Fermions at fillings 1/3, 1/2 and 3/4 of the lowest Landau level, with V₃ = 1 and V₇ = 0.2

Spin-polarized fermions on the infinite plane are confined to the lowest Landau level, with ν particles per flux quantum. A pair with relative angular momentum m costs Vₘ, with V₃ = 1 and V₇ = 0.2, and all others zero. We bound e, the least energy per particle, in this projected model.

Bounds are rounded outwards: lower ones down, and upper ones (the trial states' energies) up. Gaps and percentages come from the printed numbers.

The guiding centres Rⱼ have a structure factor s = ⟨|Σⱼ exp(ik·Rⱼ)|²⟩/N ≥ 0, averaged over angles and without the mean density's peak. Write x = k² and [f] = ∫s f exp(−x/2) dx. A particle has on average aₘ = 2ν − 2(−1)ᵐ + [Lₘ] ≥ 0 partners of relative angular momentum m, with Laguerre's Lₘ(x). The statistics make aₘ = 0 for even m. Pairs of holes can't be negative in number either, so aₘ ≥ 8 − 4/ν for odd m. With U = L₃ + 0.2L₇ = 6/5 − (22/5)x + (18/5)x² − (4/3)x³ + (7/24)x⁴ − (7/200)x⁵ + (7/3600)x⁶ − (1/25200)x⁷, e = ½ΣVₘaₘ = 1.2ν + 1.2 + [U]/2. Since s ≥ 0, any W ≤ U has [W] ≤ [U]. A certificate is a W whose moment the constraints bound from below. Interval arithmetic proves each inequality for all x > 0.

Those are the pair constraints. For three-fermion operators O, ⟨O†O + OO†⟩ ≥ 0 gives matrix conditions on the same unknowns. T2 is for a pair with odd m and a hole with angular momentum j about it, up to some m + j. Its diagonal is aₘ/4 + [ψ] ≥ 1, where ψ = 2(i!/(i + l)!) xˡ Lᵢ⁽ˡ⁾(x)² exp(−x/2), i = min(m, j) and l = |m − j|. T1 is for three particles, up to some total angular momentum, and starts with 3a₁ + a₃ ≥ 16 − 16/(3ν).

ν = 1/3. No short certificate was found that gains much.

ν = 1/2. Use T2 for m = 3 and j = 0, with ψ = (1/3)x³ exp(−x/2). The optimum with pair constraints alone violates it, with a₃/4 + [ψ] = 0.353.
W = −0.635L₀ + 1.053L₁ − 0.126L₂ + 0.73325L₃ − 0.13L₄ + 0.015L₆ + 0.205L₇ + 1.529ψ = 1.11525 − 4.00575x + 5.82375x²/2 − 7.68825x³/6 + 7.27x⁴/24 − 4.395x⁵/120 + 1.45x⁶/720 − 0.205x⁷/5040 + 1.529ψ ≤ U

x | 0.6 | 1 | 2.1 | 4 | 7 | 10 | 15
U | −0.397 | −0.675 | −0.109 | 2.008 | −2.405 | −51.85 | −199
W | −0.399 | −0.683 | −0.110 | 1.714 | −3.295 | −51.89 | −215

So [W] = −3.44875 + 0.205a₇ + 1.529(a₃/4 + [ψ] − 1) + 0.351(3a₁ + a₃ − 16/3), and e ≥ 1.8 − 1.724375 = 0.075625.

ν = 3/4. Take W = U.

So [W] = −1 + (a₃ − 8/3) + 0.2(a₇ − 8/3), and e ≥ 2.1 − 0.5 = 1.6.

Upper bounds come from Hartree–Fock states. Uniform occupation gives 2νΣVₘ, and each density wave adds its direct energy less its exchange. Laughlin's 1/p state has aₘ = 0 for m < p, so its energy is at most the largest that the constraints then allow. Two crystals that converged poorly are left out.

State | ν = 1/3 | ν = 1/2 | ν = 3/4
uniform occupation | 0.800 | 1.200 | 1.8000
stripes | 0.473 (period 6.8) | 0.839 (period 6.3) | 1.7157 (period 6.5)
triangular crystal of 2-particle bubbles | 0.349 | 1.061 | 1.6330 (of holes)
triangular crystal of 3-particle bubbles | 0.395 | 0.977 | 1.6905 (of holes)
triangular crystal of 4-particle bubbles | 0.502 | 0.938 | 1.7472 (of holes)
Laughlin fluid | 1.782 (1/3) | – | –
domains of Laughlin's 1/3 and 2/3 | – | 1.988 | –
triangular Wigner crystal | – | – | 1.7427 (of holes)

Optimized lower bounds follow, first from the pair constraints up to a given m, and last with one group of them left out.

Constraints | ν = 1/3 | ν = 1/2 | ν = 3/4 | Time
m ≤ 7 | 0 | 0 | 1.6000 | 0.01 s
m ≤ 11 | 0 | 0 | 1.6000 | 0.02 s
m ≤ 15 | 0 | 0 | 1.6000 | 0.03 s
m ≤ 19 | 0 | 0 | 1.6000 | 0.05 s
pairs and T1 to 15 | 0 | 0.189 | 1.6000 | 0.1 s
pairs and T2 to 4 | 0 | 0.088 | 1.6000 | 0.09 s
pairs and T2 to 10 | 0 | 0.417 | 1.6000 | 0.2 s
pairs and T1 to 15 and T2 to 16 | 0 | 0.476 | 1.6000 | 0.7 s
m ≤ 19 without aₘ ≥ 0 | −1.180 | −0.285 | 1.5999 | –
m ≤ 19 without hole pairs | – | – | 1.0577 | –

With gaps relative to the best trial energy:
At ν = 1/3, 0 ≤ e ≤ 0.349 (100%); these constraints give only the trivial lower bound.
At ν = 1/2, 0.476 ≤ e ≤ 0.839 (43%); T1 and T2 close 57% of the gap that pairs leave.
At ν = 3/4, 1.6000 ≤ e ≤ 1.6330 (2.0%); T1 and T2 add nothing visible to the pair constraints.

The first amplitudes at the relaxations' optima are uncertified. They're left out for ν = 1/3 and ν = 1/2.

m | 1 | 3 | 5 | 7
ν = 3/4: aₘ with pair constraints | 3.13 | 2.67 | 3.23 | 2.67
in the best trial state | 3.00 | 2.68 | 2.76 | 2.92